Local energies of the spin-1 Ising–Heisenberg J₁–J₂ chain with rhombic anisotropy and a field along z

Each site n ∈ ℤ has a spin Sₙ of length 1 (ħ = 1), and

H = Σₙ [SᶻₙSᶻₙ₊₁ + Sₙ·Sₙ₊₂ − [(Sˣₙ)² − (Sʸₙ)²] − 1.5 Sᶻₙ].

Bound the ground-state energy per site, e, by Barta's inequality with Jastrow functions.

Bounds are rounded outwards (lower ones down, upper ones up), but a fraction's decimal after ≈ is rounded to the nearest. Gaps come from the printed bounds.

Turns by multiples of π/2 about z, repeating every four sites, replace each off-diagonal element by minus its size. The ground state is then nonnegative, so for any ψ > 0, e is an average of the local energy Hψ/ψ per site over configurations, and at least its minimum. For spins of length s and z component m, put ψ = φ Π √binomial(2s, s + m). A step from m to m ± 1 then contributes s ∓ m in place of a square root. In patterns, +, 0 and − are m = 1, 0 and −1.

For φ = 1 the local energy is −0.5 on the repeated pattern +, −1 on 0, 2.5 on −, −1.25 on +0, −3.5 on ++−, −3.125 on ++0− and −4 on ++−−, and a search of all patterns finds nothing lower than −4.

For φ = Πₙ u^((Sᶻₙ)²), lowering Sᶻₙ and raising Sᶻₙ₊₂ multiplies φ by u^(−2Sᶻₙ + 2Sᶻₙ₊₂ + 2); lowering Sᶻₙ twice, by 1 (with the values before the move).

pattern | local energy | at u = 5/3
+ | −0.5 | −0.5000
0 | −u² | −2.7778
− | 2.5 | 2.5000
+0 | −0.75 − 0.5u² | −2.1389
++−− | −2 − 2u⁻² | −2.7200
+0−0 | −1 − u⁻² − 0.5u² | −2.7489
++−0+0− | −27/14 − (8/7)u⁻² − (1/7)u² | −2.7368

Each piece of the local energy depends on at most three consecutive spins, so a configuration is a path through overlapping words, and the lowest is a cycle. The table shows a few, including the lowest from a search of them all, the pattern 0, so e ≥ −25/9 ≈ −2.7778.

For φ = Πₙ u^(Sᶻₙ) v^((Sᶻₙ)²) w^(SᶻₙSᶻₙ₊₁) t^(SᶻₙSᶻₙ₊₂), lowering Sᶻₙ and raising Sᶻₙ₊₂ multiplies φ by v^(−2Sᶻₙ + 2Sᶻₙ₊₂ + 2) w^(−Sᶻₙ₋₁ + Sᶻₙ₊₃) t^(−Sᶻₙ₋₂ + Sᶻₙ − Sᶻₙ₊₂ + Sᶻₙ₊₄ − 1); lowering Sᶻₙ twice, by u⁻² w^(−2Sᶻₙ₋₁ − 2Sᶻₙ₊₁) t^(−2Sᶻₙ₋₂ − 2Sᶻₙ₊₂).

pattern | local energy | at u = 6/5, v = 4/3, w = 6/7, t = 5/6
+ | 0.5 − u⁻²w⁻⁴t⁻⁴ | −2.1678
0 | −v²t⁻¹ | −2.1333
− | 3.5 − u²w⁻⁴t⁻⁴ | −2.0319
+0 | −0.25 − 0.5(u⁻²t⁻⁴ + v²t⁻¹) | −2.0367
++− | −7/6 − (2/3)u⁻² − (4/3)v⁻²w²t − (1/3)u²w⁴t⁴ | −2.2138
+0+0−0 | −5/12 − (1/3)u⁻² − (2/3)v⁻²t − (1/6)(v²w⁻²t⁻¹ + v²t⁻¹ + v²w²t⁻¹ + u²t⁴) | −2.1771
++−++−− | −15/14 − (2/7)(u⁻² + u⁻²t⁴ + u²t⁴) − (4/7)(v⁻²t + v⁻²t³ + v⁻²w²t³) − (1/7)u²w⁴t⁴ | −2.2080

With words of seven spins, the search finds no cycle below the pattern ++−, so e ≥ −2.2138.

A matrix-product state of bond dimension 32 gives e ≤ −1.919. Each row below optimizes one factor for every product of z components of its type. The factors printed above were simplified, so a row of the same type can do better. A gap is the distance to −1.919 as a fraction of |e| ≈ 1.919.

products | factors | e ≥ | gap | some lowest patterns | time
one site | 2 | −2.733 | 42% | 0, ++−−, ++−0+0− | 0.01 s
pairs, distance ≤ 1 | 3 | −2.733 | 42% | 0, ++−−, ++−0+0− | 0.01 s
pairs, distance ≤ 2 | 4 | −2.193 | 14% | 0, −, ++− | 0.03 s
pairs, distance ≤ 3 | 5 | −2.117 | 10% | +−, ++−, +0+0−0 | 0.2 s
degree ≤ 4, distance ≤ 2 | 14 | −2.069 | 7.8% | −, ++−++−−, ++0+−−+0 | 0.1 s
degree ≤ 4, distance ≤ 3 | 27 | −2.044 | 6.5% | −, ++−, +00 | 0.8 s

So local energies and that state give −2.044 ≤ e ≤ −1.919. The lower bound comes from the optimized factors of the row “degree ≤ 4, distance ≤ 3”, by a separate certificate that is not printed. For comparison, locally translation-invariant density matrices on four spins give e ≥ −2.267 (0.05 s), a gap of 0.348, which is 2.8 times wider than the 0.125 of local energies.